Thermal correlation of the spin-½ XYZ model on the honeycomb lattice at T = 25

The infinite honeycomb lattice has sites A and B in each cell (x,y). The bonds are A–B, A–B(−1,0), A–B(0,−1) and their translates, where a bare letter means cell 0. Each site has Pauli matrices X, Y, Z, and H is the sum of XᵢXⱼ + 2 YᵢYⱼ + 3 ZᵢZⱼ over bonds. Bound ⟨Z₁Z₂⟩, where spin 1 is on A and spin 2 is on B, in any equilibrium state at temperature T = 25 that has all of H's symmetries.

Bounds are rounded outwards (lower ones down, upper ones up), unless marked "about". Gaps come from the printed numbers.

In equilibrium no local operator a can lower the free energy, which gives the energy–entropy balance ⟨a†[H,a]⟩/T ≥ ⟨a†a⟩ ln(⟨a†a⟩/⟨aa†⟩). The right side is convex, and so at least its tangent (1 + t)⟨a†a⟩ − c⟨aa†⟩ whenever c ≥ eᵗ.

Number the nearby sites 3 = B(−1,0), 4 = B(0,−1), 5 = A(1,0), 6 = A(0,1). Then [H, X₁] = −4iZ₁Y₂ + 6iY₁Z₂ − 4iZ₁Y₃ + 6iY₁Z₃ − 4iZ₁Y₄ + 6iY₁Z₄ and [H, Z₁] = −2iY₁X₂ + 4iX₁Y₂ − 2iY₁X₃ + 4iX₁Y₃ − 2iY₁X₄ + 4iX₁Y₄, and so on. Symmetry, with complex conjugation, reduces the averages needed below to m₁ = ⟨Z₁Z₂⟩, m₂ = ⟨X₁X₂⟩, m₃ = ⟨Y₁Y₂⟩, m₄ = ⟨Z₂Z₃⟩, m₅ = ⟨Y₂Y₃⟩ and m₆ = ⟨X₂X₃⟩. Each inequality is scaled to whole numbers.

For a lower bound:
a = X₁X₂ − Y₁Y₂ has ⟨a†a⟩ = 2 + 2m₁, ⟨aa†⟩ = 2 + 2m₁ and ⟨a†[H,a]⟩ = −48m₁ − 8m₂ − 16m₃ − 48m₄, and with t = 0, c = 1 gives −6m₁ − m₂ − 2m₃ − 6m₄ ≥ 0.
a = X₂ + X₁ + iY₁Z₂ + iZ₁Y₂ has ⟨a†a⟩ = 4 − 4m₁ + 4m₂ + 4m₃, ⟨aa†⟩ = 4 + 4m₁ + 4m₂ − 4m₃ and ⟨a†[H,a]⟩ = 8 − 56m₁ − 8m₂ − 24m₃ + 48m₄ − 32m₅ − 16m₆, and with t = 1/4, c = 9/7 gives 81 + 1383m₁ − 31m₂ − 1943m₃ + 336m₄ − 224m₅ − 112m₆ ≥ 0.
a = −iY₂ + X₁Z₂ + iY₁ − Z₁X₂ has ⟨a†a⟩ = 4 − 4m₁ − 4m₂ − 4m₃, ⟨aa†⟩ = 4 + 4m₁ + 4m₂ − 4m₃ and ⟨a†[H,a]⟩ = 32 − 80m₁ − 48m₂ − 64m₃ + 48m₄ + 32m₅ + 16m₆, and with t = 1/2, c = 5/3 gives 73 + 355m₁ + 403m₂ − 121m₃ + 72m₄ + 48m₅ + 24m₆ ≥ 0.
a = X₂ − X₁ − iY₁Z₂ + iZ₁Y₂ has ⟨a†a⟩ = 4 − 4m₁ − 4m₂ − 4m₃, ⟨aa†⟩ = 4 + 4m₁ − 4m₂ + 4m₃ and ⟨a†[H,a]⟩ = 40 − 88m₁ − 56m₂ − 72m₃ + 48m₄ + 32m₅ + 16m₆, and with t = 1, c = 11/4 gives 115 + 387m₁ − 131m₂ + 403m₃ + 48m₄ + 32m₅ + 16m₆ ≥ 0.
Added with weights 535, 4, 10, 25, these make 3929 + 15547m₁ + 96m₂ + 23m₃ + 54m₄ + 384m₅ + 192m₆ ≥ 0. As no m exceeds 1 in size, m₁ ≥ −4678/15547, about −0.301.

For an upper bound:
a = X₁X₂ + Y₁Y₂ has ⟨a†a⟩ = 2 − 2m₁, ⟨aa†⟩ = 2 − 2m₁ and ⟨a†[H,a]⟩ = −48m₁ − 8m₂ − 16m₃ + 48m₄, and with t = 0, c = 1 gives −6m₁ − m₂ − 2m₃ + 6m₄ ≥ 0.
a = X₂ + X₁ − iY₁Z₂ − iZ₁Y₂ has ⟨a†a⟩ = 4 + 4m₁ + 4m₂ − 4m₃, ⟨aa†⟩ = 4 − 4m₁ + 4m₂ + 4m₃ and ⟨a†[H,a]⟩ = −8 − 56m₁ − 24m₂ − 24m₃ − 48m₄ + 32m₅ − 16m₆, and with t = 1/8, c = 17/15 gives −43 − 1691m₁ − 139m₂ + 1211m₃ − 288m₄ + 192m₅ − 96m₆ ≥ 0.
a = −iY₂ + Z₁X₂ has ⟨a†a⟩ = 2 + 2m₁, ⟨aa†⟩ = 2 − 2m₁ and ⟨a†[H,a]⟩ = −12 − 36m₁ − 12m₂ − 12m₃ − 24m₄, and with t = −1/8, c = 23/26 gives −599 − 6447m₁ − 624m₂ − 624m₃ − 1248m₄ ≥ 0.
a = −iY₂ + X₁Z₂ − iY₁ + Z₁X₂ has ⟨a†a⟩ = 4 + 4m₁ − 4m₂ + 4m₃, ⟨aa†⟩ = 4 − 4m₁ + 4m₂ + 4m₃ and ⟨a†[H,a]⟩ = −16 − 64m₁ − 48m₃ − 48m₄ − 32m₅ + 16m₆, and with t = −1/8, c = 23/26 gives −391 − 6239m₁ + 4575m₂ − 1223m₃ − 1248m₄ − 832m₅ + 416m₆ ≥ 0.
Added with weights 1210, 5, 4, 1, these make −3002 − 47742m₁ + 174m₂ − 84m₃ − 420m₄ + 128m₅ − 64m₆ ≥ 0. As no m exceeds 1 in size, m₁ ≤ −1066/23871, about −0.045.

Imposing this for every a on k connected sites, at 12 equally spaced t up to ±0.55, with stationarity and positive density matrices on k + 1 sites, is a semidefinite program. Gaps are relative to the size of a 14-site cluster's uncertified −0.12.
k | shapes of k sites | unknown averages | m₁ ≥ | m₁ ≤ | gap | time
1 | 1 | 3 | −1.000 | 0.184 | 987% | 0.1 s
2 | 1 | 6 | −0.247 | −0.064 | 153% | 0.2 s
3 | 1 | 51 | −0.179 | −0.085 | 78% | 1 s

At k = 3, the range is [−1.000, 1.000] without the balance inequalities, [−0.396, −0.084] with only the negative t, [−0.180, −0.077] with only the positive t, and [−0.184, −0.084] with four t up to ±0.45. Leaving out stationarity gives [−0.181, −0.084]. At other temperatures, with the t spaced to suit, it is [−0.034, −0.027] at T = 100, [−0.073, −0.051] at T = 50, [−0.490, −0.111] at T = 25/2 and [−0.922, −0.112] at T = 25/4.